The low levels of LiH₁₆¹⁸⁺ as a centred octagonal prism

Nucleus 1 (charge 3) is at (0,0,0); nuclei 2–9 (charge 1) are at height z = 1.2, 1.3 from the z axis, at azimuths 0°, 45°, …, 315°; nuclei 10–17 (charge 1) are at height z = −1.2, 1.3 from the z axis, at azimuths 0°, 45°, …, 315°. They are held fixed. An electron in ℝ³, at distances r₁, …, r₁₇ from them, has H = −½Δ − 3/r₁ − 1/r₂ − … − 1/r₁₇ in atomic units. Which levels lie below −8.82, and in what order?

Bounds are rounded outwards (lower ones down, upper ones up). Gaps come from the printed bounds, as does the estimate's percentage error, which is rounded down.

The point group D₈h makes the sites within {2–17} equivalent. Its 14 symmetry sectors are named here by a function that belongs to each, about the centroid, (s) being the invariant one and φ the azimuth; (x,y), (xy), (xz), (xyz), (cos 3φ) and (z cos 3φ) are 2-fold. The second level of (s) is called 2(s). One s orbital on each of the 17 sites spans 2×(s), (x,y), (z), (xy), (xz), (xyz), (cos 3φ), (z cos 3φ), (cos 4φ) and (z cos 4φ), and the 51 p orbitals span 2×(s), 4×(x,y), 3×(z), 3×(xy), 3×(xz), 3×(xyz), 3×(cos 3φ), 3×(z cos 3φ), 2×(cos 4φ), (sin 4φ), 2×(z cos 4φ), (z sin 4φ), (sin 8φ) and (z sin 8φ).

Charge 3 alone has shells at −9/2, −9/8 and −1/2, and the others add −9.04 at its site. First-order perturbation theory within each shell is uncertified, and its states needn't resemble the true ones. Matched to each sector's levels by rank, it puts 1(s) near −13.54, 1(z) near −9.693, 1(x,y) near −9.180, 2(s) near −8.793 and 1(xz) near −5.824.

By Birman–Schwinger, the levels below −(4.2)²/2 are as many as the eigenvalues above 4.2 of Σ ZᵢPᵢₙ/n, where Zᵢ is site i's charge and Pᵢₙ projects on its shell n of Sturmians (hydrogen orbitals with exponent 4.2) in the inner product of −½Δ + 8.82. Past shell N, replacing 1/n by 0 can only lower that count, and by 1/(N+1) only raise it. The larger count is finite once 19/(N+1) < 4.2, from N = 4 on. Interval arithmetic gives these numbers of levels in each sector, and of states in all:
N | (s) | (x,y) | (z) | (xz) | others | states | time
2 | ≥0 | ≥0 | ≥0 | ≥0 | ≥0 | ≥0 | 9 ms
3 | ≥0 | ≥0 | ≥0 | ≥0 | ≥0 | ≥0 | 9 ms
4 | 0–6 | 0–5 | 0–5 | 0–4 | 0–14 | 0–53 | 40 ms
6 | 1–2 | 0–1 | 1 | 0–1 | 0 | 2–7 | 80 ms
8 | 2 | 1 | 1 | 0–1 | 0 | 5–7 | 0.2 s
12 | 2 | 1 | 1 | 1 | 0 | 7 | 2.1 s
So exactly 7 states, not counting spin, lie below −8.82.

Moving the exponent from 4.2 until a count changes encloses each level E.
level | N=4 (70 ms) | N=8 (0.2 s) | N=14 (2.9 s) | functions | last gap/(−E)
1(s) | [−19.3, −8.7] | [−13.97, −13.09] | [−13.62, −13.45] | 628 | 1%
2(s) | [−12.4, −5.5] | [−10.09, −9.50] | [−9.927, −9.855] | 628 | 0.7%
1(x,y) | [−11.9, −6.1] | [−9.91, −9.75] | [−9.8832, −9.8758] | 1089 | 0.07%
1(z) | [−12.2, −6.6] | [−10.32, −10.17] | [−10.2912, −10.2841] | 618 | 0.07%
1(xz) | [−11.8, −5.0] | [−9.12, −8.68] | [−9.061, −9.044] | 1075 | 0.2%
Of 9 pairs of levels in different sectors, these columns order 0, 8 and 8. N = 14 proves 1(s) < 1(z) < (2(s), 1(x,y), overlapping) < 1(xz).

The first excitation, to 1(z), costs between 3.15 and 3.34. Among the pairs of levels in different sectors that the first-order estimate orders, these bounds confirm 8 and reverse none. The estimate −5.824 for 1(xz) is at least 35% too high.

With all lengths times 0.5, N = 14 gives 1(s) in [−22.481, −22.448], 1(z) in [−17.7769, −17.7709], 2(s) in [−15.379, −15.333], 1(x,y) in [−16.7601, −16.7545] and 1(xz) in [−14.276, −14.263]. These enclosures don't show that any pair changes order.